Building Bazley's bound for ¹A₁′, ³E′ and ¹E′ in two electrons on four charges 1/2 (centred triangle, R = 3 bohr)

Two electrons move in the continuum around fixed point charges: X(2), X(3) and X(4) form an equilateral triangle, at a distance R from X(1) at its centre, where R = 3. In atomic units Ĥ = h₁ + h₂ + 1/r₁₂, with h = −∇²/2 − (1/2)/r_X(1) − (1/2)/r_X(2) − (1/2)/r_X(3) − (1/2)/r_X(4). Energies omit the Coulomb energy among the centres, 3·(1/4)/3 + 3·(1/4)/5.196 ≈ 0.394. The point group is D3h, with X(1) at (0, 0, 0), X(2) at (3.00, 0, 0), X(3) at (−1.50, 2.60, 0) and X(4) at (−1.50, −2.60, 0). In each of the sectors ¹A₁′ (totally symmetric), ³E′ (transforming like x) and ¹E′, the levels are E₀ ≤ E₁ ≤ …, with each multiplet counted once. Which configurations carry the lower bound on E₀?

Bounds are rounded outwards (lower ones down, upper ones up). Gaps and percentages come from the printed numbers.

The states of h below −0.091 are counted by the eigenvalues above 1 of its Birman–Schwinger kernel. Expanding that in 1540 Sturmians, with a bound on the rest, shows that eigenvalue number 31 is at most 0.965, so there are only 30: 7×a₁′ + 6×e′ + 4×a₂″ + 3×e″ + a₂′. Gaussian orbitals |i⟩ approximate those, and 2×e′ + 2×a₁′ + e″ more, marked °, allow for correlation. Bounds on their residuals prove h ≥ Σ eᵢ|i⟩⟨i| − 0.091(1 − P), where P projects on all 38. These are the main ones used below, with their radius about the centre of charge, their mean inverse distance from each kind of centre (which shows where they sit) and their e:

orbital | √⟨r²⟩ | ⟨1/r_X(1)⟩ | ⟨1/r_X(2)⟩ | e
1a₁′ | 2.55 | 0.60 | 0.34 | −0.6057
1e′ | 3.78 | 0.32 | 0.35 | −0.4157
1a₂″ | 4.37 | 0.29 | 0.23 | −0.3143
2a₁′ | 5.26 | 0.36 | 0.24 | −0.2870
2e′ | 5.6 | 0.22 | 0.22 | −0.2321
1e″ | 6.4 | 0.19 | 0.18 | −0.2005
3e′ | 8.2 | 0.17 | 0.16 | −0.1864
4a₁′ | 9.8 | 0.18 | 0.14 | −0.1549
4e′ | 11 | 0.12 | 0.12 | −0.1278
6e′ | 14 | 0.10 | 0.10 | −0.1086
8e′° | 7.3 | 0.35 | 0.26 | −0.0295

Without repulsion a configuration has its bare energy, the sum of its e. A state with an electron outside P is only known to lie above −0.6057 − 0.091 = −0.6967, a ceiling on every bound from these orbitals. Bazley's projection restores part of the repulsion: by Cauchy–Schwarz, 1/r₁₂ is at least the operator that is (Q r₁₂ Q)⁻¹ on a set Q of configurations and 0 elsewhere, so that replacement lowers every level. A bound is set either by an eigenvalue of the matrix inside Q or by something left outside. Q starts from the lowest configuration. Each later step adds the lowest one outside if that holds the bound down, and otherwise the one that gains most at that step. The first few give a certificate: with their bare energies D on a diagonal and a rounded matrix M ≥ Q r₁₂ Q, completing squares in D + M⁻¹ − x leaves as many negative ones as there are eigenvalues below x. That is done with the exact M⁻¹ and shown rounded, without terms under 0.0005, and rounding M and x can leave it a little below the table's row for the same configurations. The conclusions use each table's last row, and not these short certificates.

¹A₁′ has 9·10/2 (a₁′⊗a₁′) + 8·9/2 (e′⊗e′) + 4·5/2 (a₂″⊗a₂″) + 4·5/2 (e″⊗e″) + 1·2/2 (a₂′⊗a₂′) = 102 configurations. From above, 256 correlated Gaussians give −0.8920, which leaves 0.3194 to recover from bare (1a₁′)².

added to Q | its bare energy | bound set by | E₀ ≥ | recovered
(1a₁′)² | −0.6057 − 0.6057 = −1.2114 | Q's matrix | −0.9070 | 95.3%
(1e′)² | −0.4157 − 0.4157 = −0.8314 | Q's matrix | −0.9038 | 96.3%
(1a₂″)² | −0.3143 − 0.3143 = −0.6286 | Q's matrix | −0.9027 | 96.6%
1a₁′ 2a₁′ | −0.6057 − 0.2870 = −0.8927 | Q's matrix | −0.9020 | 96.9%
1e′ 3e′ | −0.4157 − 0.1864 = −0.6021 | Q's matrix | −0.9015 | 97.0%
1e′ 8e′° | −0.4157 − 0.0295 = −0.4452 | Q's matrix | −0.9010 | 97.2%
1e′ 6e′ | −0.4157 − 0.1086 = −0.5243 | Q's matrix | −0.9006 | 97.3%
all 102 |  | Q's matrix | −0.8968 | 98.5%

For the first three, with x = −0.904:

rows of M | rows of M⁻¹, to four decimals | diagonal of D + M⁻¹ − x
3.29  −0.79  −0.32 | 0.3195  0.0570  0.0188 | 0.0121
−0.79  4.45  −0.07 | 0.0570  0.2349  0.0061 | 0.3075
−0.32  −0.07  5.65 | 0.0188  0.0061  0.1781 | 0.4535

The quadratic form is about 0.454(v₃ + 0.041v₁ + 0.014v₂)² + 0.307(v₂ + 0.185v₁)² + 0.0008v₁². Outside Q nothing is below 1a₁′ 2a₁′ at −0.8927, so E₀ ≥ −0.904, against the table's −0.9027.

³E′ has 9·8 (a₁′⊗e′) + 8·7/2 (e′⊗e′) + 8·1 (e′⊗a₂′) + 4·4 (a₂″⊗e″) + 4·3/2 (e″⊗e″) = 130 configurations. From above, 256 correlated Gaussians give −0.8020, which leaves 0.2194 to recover from bare 1a₁′ 1e′.

added to Q | its bare energy | bound set by | E₀ ≥ | recovered
1a₁′ 1e′ | −0.6057 − 0.4157 = −1.0214 | 1a₁′ 2e′ | −0.8378 | 83.7%
1a₁′ 2e′ | −0.6057 − 0.2321 = −0.8378 | Q's matrix | −0.8122 | 95.4%
1e′ 2a₁′ | −0.4157 − 0.2870 = −0.7027 | Q's matrix | −0.8091 | 96.8%
1e′ 2e′ | −0.4157 − 0.2321 = −0.6478 | Q's matrix | −0.8081 | 97.2%
1a₁′ 8e′° | −0.6057 − 0.0295 = −0.6352 | Q's matrix | −0.8076 | 97.4%
1a₁′ 3e′ | −0.6057 − 0.1864 = −0.7921 | Q's matrix | −0.8072 | 97.6%
1e′ 4a₁′ | −0.4157 − 0.1549 = −0.5706 | Q's matrix | −0.8069 | 97.8%
all 130 |  | Q's matrix | −0.8037 | 99.2%

For the first three, with x = −0.811:

rows of M | rows of M⁻¹, to four decimals | diagonal of D + M⁻¹ − x
4.79  −0.10  −1.04 | 0.2164  0.0031  0.0347 | 0.0060
−0.10  5.81  0.10 | 0.0031  0.1722  −0.0022 | 0.1454
−1.04  0.10  6.47 | 0.0347  −0.0022  0.1602 | 0.2685

The quadratic form is about 0.268(v₃ + 0.129v₁ − 0.008v₂)² + 0.145(v₂ + 0.023v₁)² + 0.0014v₁². Outside Q nothing is below 1a₁′ 3e′ at −0.7921, so E₀ ≥ −0.811, against the table's −0.8091.

¹E′ has 9·8 (a₁′⊗e′) + 8·9/2 (e′⊗e′) + 8·1 (e′⊗a₂′) + 4·4 (a₂″⊗e″) + 4·5/2 (e″⊗e″) = 142 configurations. From above, 256 correlated Gaussians give −0.7462, which leaves 0.2752 to recover from bare 1a₁′ 1e′.

added to Q | its bare energy | bound set by | E₀ ≥ | recovered
1a₁′ 1e′ | −0.6057 − 0.4157 = −1.0214 | 1a₁′ 2e′ | −0.8378 | 66.7%
1a₁′ 2e′ | −0.6057 − 0.2321 = −0.8378 | (1e′)² | −0.8314 | 69.0%
(1e′)² | −0.4157 − 0.4157 = −0.8314 | 1a₁′ 3e′ | −0.7921 | 83.3%
1a₁′ 3e′ | −0.6057 − 0.1864 = −0.7921 | Q's matrix | −0.7555 | 96.6%
1e′ 2e′ | −0.4157 − 0.2321 = −0.6478 | Q's matrix | −0.7542 | 97.1%
1a₁′ 8e′° | −0.6057 − 0.0295 = −0.6352 | Q's matrix | −0.7531 | 97.5%
1a₂″ 1e″ | −0.3143 − 0.2005 = −0.5148 | Q's matrix | −0.7526 | 97.7%
all 142 |  | Q's matrix | −0.7497 | 98.7%

For the first five, with x = −0.756:

rows of M | rows of M⁻¹, to four decimals | diagonal of D + M⁻¹ − x
3.67  −0.01  0.66  −0.96  −0.59 | 0.2924  −0.0004  −0.0387  0.0333  0.0263 | 0.0270
−0.01  5.72  −0.82  −0.33  −0.58 | −0.0004  0.1812  0.0301  0.0073  0.0160 | 0.0994
0.66  −0.82  4.93  −0.14  0.08 | −0.0387  0.0301  0.2131  0.0005  −0.0036 | 0.1377
−0.96  −0.33  −0.14  8.00  0.33 | 0.0333  0.0073  0.0005  0.1294  −0.0030 | 0.0933
−0.59  −0.58  0.08  0.33  6.24 | 0.0263  0.0160  −0.0036  −0.0030  0.1644 | 0.2726

The quadratic form is about 0.273(v₅ + 0.097v₁ + 0.059v₂ − 0.013v₃ − 0.011v₄)² + 0.138(v₃ − 0.279v₁ + 0.221v₂ + 0.003v₄)² + 0.0933(v₄ + 0.361v₁ + 0.079v₂)² + 0.0912(v₂ + 0.042v₁)² + 0.0014v₁². Outside Q nothing is below 1a₁′ 4e′ at −0.7335, so E₀ ≥ −0.756, against the table's −0.7542.

Taking out of the full Q every configuration with an orbital of one symmetry lowers the bounds by:

orbitals | ¹A₁′ | ³E′ | ¹E′
a₁′ | 0.3146 (to bare (1a₁′)²) | 0.2177 (to bare 1a₁′ 1e′) | 0.2717 (to bare 1a₁′ 1e′)
e′ | 0.0050 | 0.2177 (to bare 1a₁′ 1e′) | 0.2717 (to bare 1a₁′ 1e′)
a₂″ | 0.0014 | 0.0005 | 0.0012
e″ | 0.0002 | 0.0005 | 0.0012
a₂′ | under 0.0001 | under 0.0001 | 0.0001

The full bounds took 18 s. In the vector that attains each (uncertified), the slack comes from the projected repulsion and from replacing h by e. Those two parts reach from the unrounded bound up to that vector's own true energy, and so need not add up to the gap to the Gaussians' upper bound. That gap is also given relative to the ionization energy (the ion's ground energy, from a separate trial function, less this level's upper bound: −0.606 + 0.892 = 0.286 for ¹A₁′, −0.606 + 0.802 = 0.196 for ³E′, −0.606 + 0.746 = 0.140 for ¹E′).

sector | leading weights | true − projected repulsion | ⟨h₁ + h₂⟩ − bare | gap
¹A₁′ | (1a₁′)² 0.856, 1a₁′ 2a₁′ 0.095, (1e′)² 0.039 | 0.2708 − 0.2641 = 0.0067 | 0.0006 | 0.0048 (1.7%)
³E′ | 1a₁′ 1e′ 0.940, 1a₁′ 3e′ 0.025, 1e′ 2a₁′ 0.021 | 0.2015 − 0.2001 = 0.0014 | 0.0007 | 0.0017 (0.87%)
¹E′ | 1a₁′ 1e′ 0.767, 1a₁′ 3e′ 0.137, (1e′)² 0.069 | 0.2213 − 0.2171 = 0.0042 | 0.0011 | 0.0035 (2.5%)